Anisotropic Rabi model: which of two sectors lies lower

A doublet (σz = ±1, σ₊ = σ₋† = |↑⟩⟨↓|) couples to an untruncated oscillator a. In units of a's quantum,
H = a†a + 2.5σz + 1.5(aσ₊ + a†σ₋) + (a†σ₊ + aσ₋).
E₁ is the lowest energy among the states that H connects to |0,↓⟩ (no quanta), and E₂ the same for |0,↑⟩. Enclose E₂ − E₁.

Bounds, which may include a small safety margin, are rounded outwards (lower ones down, upper ones up), and pivots are rounded down. Gaps come from the printed numbers.

First sector. aσ₊ annihilates |0,↓⟩, and a†σ₊ and a†σ₋ alternately generate |0,↓⟩, |1,↑⟩, |2,↓⟩, |3,↑⟩, |4,↓⟩, …. In this chain d(n) = ⟨n|H|n⟩ and β(n) = ⟨n−1|H|n⟩², counting sites from 0.
|2j,↓⟩: d(2j) = 2j − 2.5, β(2j) = 2.25(2j).
|2j+1,↑⟩: d(2j+1) = (2j+1) + 2.5 = 2j + 3.5, β(2j+1) = 2j+1.
Thus d = −2.5, 3.5, −0.5, 5.5, 1.5, 7.5, 3.5, 9.5, … and β = 0, 1, 4.5, 3, 9, 5, 13.5, 7, ….

Second sector. aσ₋ annihilates |0,↑⟩, and a†σ₋ and a†σ₊ alternately generate |0,↑⟩, |1,↓⟩, |2,↑⟩, |3,↓⟩, |4,↑⟩, ….
|2j,↑⟩: d(2j) = 2j + 2.5, β(2j) = 2j.
|2j+1,↓⟩: d(2j+1) = (2j+1) − 2.5 = 2j − 1.5, β(2j+1) = 2.25(2j+1).
Thus d = 2.5, −1.5, 4.5, 0.5, 6.5, 2.5, 8.5, 4.5, … and β = 0, 2.25, 2, 6.75, 4, 11.25, 6, 15.75, ….

In the first sector, ψ = (50, −13, 16, −5, 4, −1) has Σψ² = 2967 and Σdψ² = −6250 + 591.5 − 128 + 137.5 + 24 + 7.5 = −5617.5, and the links subtract 2(650√1 + 208√4.5 + 80√3 + 20√9 + 4√5) ≥ 2597.4, so ⟨H⟩ ≤ (−5617.5 − 2597.4)/2967 ≤ −2.768. For any weight q > 0, a link can lower the energy by at most qψ(n)² + (β/q)ψ(n−1)², by a completed square. So H ≥ diag R, with R(n) = d(n) − q(n) − β(n+1)/q(n+1) and q(0) = 0. In the second sector, q(2j) = 0.625(2j) and q(2j+1) = 0.625(2j+1) give
R(2j) = 2j + 2.5 − 0.625(2j) − 3.6 = 0.75j − 1.1,
R(2j+1) = 2j − 1.5 − 0.625(2j+1) − 1.6 = 0.75j − 3.725.
Beyond site 6, R(n) ≥ R(7) = −1.475 ≥ x = −2.452, so there the pivots of H − x, eliminated inwards by p(n) = d(n) − x − β(n+1)/p(n+1), are at least q(n). From q(7) = 4.375, rounding down:
p(6): 10.952 − 15.75/4.375 → 7.352
p(5): 4.952 − 6/7.352 → 4.135
p(4): 8.952 − 11.25/4.135 → 6.231
p(3): 2.952 − 4/6.231 → 2.31
p(2): 6.952 − 6.75/2.31 → 4.029
p(1): 0.952 − 2/4.029 → 0.455
p(0): 4.952 − 2.25/0.455 → 0.006
All are positive, so E₂ ≥ −2.452 > −2.768 ≥ E₁.

Conversely, for E₂, ψ = (30, −100, 35, −39, 12, −9, 2) has Σψ² = 13875 and Σdψ² = 2250 − 15000 + 5512.5 + 760.5 + 936 + 202.5 + 34 = −5304.5, and the links subtract 2(3000√2.25 + 3500√2 + 1365√6.75 + 468√4 + 108√11.25 + 18√6) ≥ 28676, so ⟨H⟩ ≤ (−5304.5 − 28676)/13875 ≤ −2.449. For E₁, q(2j) = 0.625(2j) and q(2j+1) = 0.625(2j+1) give
R(2j) = 2j − 2.5 − 0.625(2j) − 1.6 = 0.75j − 4.1,
R(2j+1) = 2j + 3.5 − 0.625(2j+1) − 3.6 = 0.75j − 0.725.
Beyond site 5, R(n) ≥ R(6) = −1.85 ≥ x = −2.772, and from q(6) = 3.75:
p(5): 10.272 − 13.5/3.75 → 6.672
p(4): 4.272 − 5/6.672 → 3.522
p(3): 8.272 − 9/3.522 → 5.716
p(2): 2.272 − 3/5.716 → 1.747
p(1): 6.272 − 4.5/1.747 → 3.696
p(0): 0.272 − 1/3.696 → 0.001
Hence 0.316 ≤ E₂ − E₁ ≤ −2.449 + 2.772 = 0.323.

With more digits, and the two gaps' sum relative to the splitting of about 0.320:
last site kept | E₁ | E₂ | both gaps/splitting | decided | time
1 | [−3.35, −2.66] | [−3.48, −1.99] | 6.8 | no | 7 ms
2 | [−3.06, −2.73] | [−2.98, −2.26] | 3.3 | no | 6 ms
4 | [−2.780, −2.767] | [−2.464, −2.431] | 0.14 | yes | 7 ms
7 | [−2.770147, −2.770101] | [−2.45053, −2.45011] | 0.0015 | yes | 7 ms
9 | [−2.77012772, −2.77012677] | [−2.4502777, −2.4502687] | 3.1e-5 | yes | 8 ms
So 0.3198490 ≤ E₂ − E₁ ≤ 0.3198591 from the last row, against 1 without the coupling. The last row's upper states have ⟨a†a⟩ ≈ 0.289 and ⟨σz⟩ ≈ −0.861, against ⟨a†a⟩ ≈ 1.31 and ⟨σz⟩ ≈ −0.669 (uncertified).

With the couplings scaled by λ:
λ | E₂ − E₁
0.25 | [0.954, 0.955]
0.5 | [0.820, 0.821]
0.75 | [0.602, 0.603]
1 | [0.319, 0.320]
1.25 | [0.0746, 0.0747]
1.5 | [0.00558, 0.00559]
2 | [−0.0000000003, 0.0000000005]